Bounds from closed walks for the mass-imbalanced Hubbard model on the square lattice at n = 1

Spin-½ electrons move on an infinite two-dimensional lattice. The bond vectors, in the lattice basis, are (1,0), (0,1). Each site has four bonds.

  H = Σ_bonds [−t↑ T↑_ij − t↓ T↓_ij] + Σ_sites U d_i,

with T↑_ij = c†_i↑ c_j↑ + h.c., T↓_ij = c†_i↓ c_j↓ + h.c., n_i = n_i↑ + n_i↓ and d_i = n_i↑ n_i↓. Here t↑ = 1, t↓ = 0.6 and U = 6. There is n = 1 electron per site, with any magnetization, and e is the ground-state energy per site. What do closed walks prove about e and ⟨d⟩?

Bounds are rounded outwards (lower ones down, upper ones up). Gaps come from the printed bounds, as does the percentage after “at least”, which is rounded down.

The Langer–Mattis bound. The lattice is bipartite, so averaging over particle–hole conjugation makes every ⟨n_iσ⟩ = ½. Then b_iσ = (2n_i,−σ − 1)c_iσ has {b, b†} = 1 and ⟨{c, b†}⟩ = 0, so c and b obey Pauli's principle as two orbitals would. Since d = (c†b + b†c)/4 + n_σ/2, H is quadratic in them apart from U/4 per site, and a level ε of the spin-up hopping matrix gives the block [[ε, 0.9375], [0.9375, 0]] for spin up and 0.6 times that for spin down, with U shared in the ratio of the hoppings. Filling the negative levels gives
  e ≥ 1.5 − avg √(0.64ε² + 2.25),
where avg is the mean over that matrix's spectrum. The Fermi sea of the mean hopping in a staggered magnetic field ±Δ has ⟨d_i⟩ = ¼ − m_i², m_i being its staggered shift of ⟨n_i↑⟩. With |U|m² ≥ 2Δm − Δ²/|U|,
  e ≤ 1.5 + Δ²/6 − avg √(0.64ε² + Δ²).

The band is ε = −2 cos k₁ − 2 cos k₂. Let w count the walks of j steps to each site. Then Σw², averaged over the start, is M_2j = avg ε^2j.
  From the origin, by j:
    1: 1 on (−1,0), (0,−1), (0,1), (1,0). Σw² = 4.
    2: 4 on (0,0); 2 on (−1,−1), (−1,1), (1,−1), (1,1); 1 on (−2,0), (0,−2), (0,2), (2,0). Σw² = 36.
    3: 9 on (−1,0), (0,−1), (0,1), (1,0); 3 on (−2,−1), (−2,1), (−1,−2), (−1,2), (1,−2), (1,2), (2,−1), (2,1); 1 on (−3,0), (0,−3), (0,3), (3,0). Σw² = 400.
    4: 36 on (0,0); 24 on 4 sites; 16 on 4 sites; 6 on 4 sites; 4 on 8 sites; 1 on 4 sites. Σw² = 4900.
    5: 100 on 4 sites; 50 on 8 sites; 25 on 4 sites; 10 on 8 sites; 5 on 8 sites; 1 on 4 sites. Σw² = 63504.
    6: 400 on (0,0); 300 on 4 sites; 225 on 4 sites; 120 on 4 sites; 90 on 8 sites; 36 on 4 sites; 20 on 4 sites; 15 on 8 sites; 6 on 8 sites; 1 on 4 sites. Σw² = 853776.
So M_2 = 4, M_4 = 36, M_6 = 400, M_8 = 4900, M_10 = 63504 and M_12 = 853776.

In x = ε², the square root has negative even derivatives and positive odd ones. So Gauss's quadrature overestimates its mean, and Radau's, with an extra node at x = 0, underestimates it.
  One Gauss node, at M_2: e ≥ 1.5 − √(0.64 × 4 + 2.25) ≥ −0.6932.
  One Radau node, at M_4/M_2 = 9 with weight M_2²/M_4 = 4/9, and Δ = 2.7: 1.5 + 1.215 − (5/9) × 2.7 − (4/9)√(0.64 × 9 + 7.29) gives e ≤ −0.3905.
More nodes are zeros of the orthogonal polynomials P_(j+1) = εP_j − a_j P_(j−1), with a_j = 4, 5, 3.8, 409/95, 30095/7771, ≈4.1692. Numbers marked ≈ are rounded from exact fractions, which the later steps use. An equation with ≈ has rounded coefficients, and the nodes solve the exact one. Each sum is of weight × square root, and its bound is certified from unrounded values.
  Gauss, to M_6: 5x² − 64x + 76 = 0 at 1.32457 and 11.47543; 0.73643 × 1.76004 + 0.26357 × 3.09746 ≈ 2.11254, so e ≥ −0.6126.
  Radau, to M_8, Δ = 2.6: 19x² − 325x + 1025 = 0 at 4.17084 and 12.93443; 0.39903 × 2.60000 + 0.43056 × 3.07072 + 0.17041 × 3.87789 ≈ 3.02044, so e ≤ −0.3937.
  Gauss, to M_10: 409x³ − 8580x² + 42339x − 24076 = 0 at 0.65216, 6.55429 and 13.77155; 0.58063 × 1.63321 + 0.29846 × 2.53865 + 0.12091 × 3.32623 ≈ 2.10815, so e ≥ −0.6082.
  Radau, to M_12, Δ = 2.6: x³ − 25.147x² + 174.83x − 283.78 ≈ 0 at 2.33397, 8.48728 and 14.32596; 0.31625 × 2.60000 + 0.37786 × 2.87293 + 0.21649 × 3.49168 + 0.08940 × 3.99107 ≈ 3.02053, so e ≤ −0.3938.
Walks of 16, 24 or 32 steps give −0.6078 ≤ e ≤ −0.3938, in <0.1 s. By Radau's rule the lower formula is at most −0.6077.

Anderson's bound instead spreads one cell of H − μN over equivalent terms of an operator h on the sites 01 02 10 11 12 21, numbered from 1, and takes its lowest level over all particle numbers. Sites are named by position, so 10 is the site at (1,0). The best weights, at μ = 3.05, round to
  h = −0.17(T↓_12 + T↓_25)/2 − 0.61(T↓_14 + T↓_45)/2 − 0.42(T↓_34 + T↓_46)/2 − 0.2(T↑_12 + T↑_25)/2 − 1.01(T↑_14 + T↑_45)/2 − 0.79(T↑_34 + T↑_46)/2 + 0.98(d_1 + d_5)/2 + 0.3 d_2 + 0.19(d_3 + d_6)/2 + 4.53 d_4 − 0.51(n_1 + n_5)/2 − 0.16 n_2 − 0.11(n_3 + n_6)/2 − 2.27 n_4.
With 0, 1, 2, … electrons the lowest levels are about 0.00, −2.61, −3.18, −3.40, −3.57, −3.676, −3.716, −3.691, −3.60, −3.45, −3.25, −2.70, −0.10. The proved minimum gives e ≥ −3.7165 + 3.05 = −0.6665. A separate certificate, not shown, has less rounded coefficients, and its own minimum over all particle numbers gives −0.6664.
Below, U varies, and the best bounds' gap is relative to |upper bound|.
U | Langer–Mattis | cluster | upper bound | gap
1.5 | −1.0228 | −1.2684 | −0.9319 | 9.8%
3 | −0.8405 | −1.0152 | −0.6646 | 26%
6 | −0.6078 | −0.6664 | −0.3938 | 54%
12 | −0.3763 | −0.3420 | −0.2087 | 64%
24 | −0.2056 | −0.1578 | −0.1060 | 49%
The cluster is better at U = 12 and 24. At large U the two formulas tend to −5.12/|U| and −2.56/|U|.

At U = 6, a Hartree–Fock state in a doubled cell (local spins up to 0.44, hardly any net spin, densities that differ by up to 0.07 on equivalent sites) improves the upper bound to −0.4056, so at least 5% of the gap between the two 32-step bounds lies on the upper side. Thus −0.6078 ≤ e ≤ −0.4056. The lower bound comes from walks of 32 steps, by a separate certificate that is not shown. Since e is concave in U with slope ⟨d⟩, the chord to U = 24 gives ⟨d⟩ ≥ (−0.1578 + 0.4056)/18 ≥ 0.013, and that to U = 1.5 gives ⟨d⟩ ≤ (−0.4056 + 1.0228)/4.5 ≤ 0.138. Uncertified, the lower formula's slope is 0.059, and the best trial state has 0.056.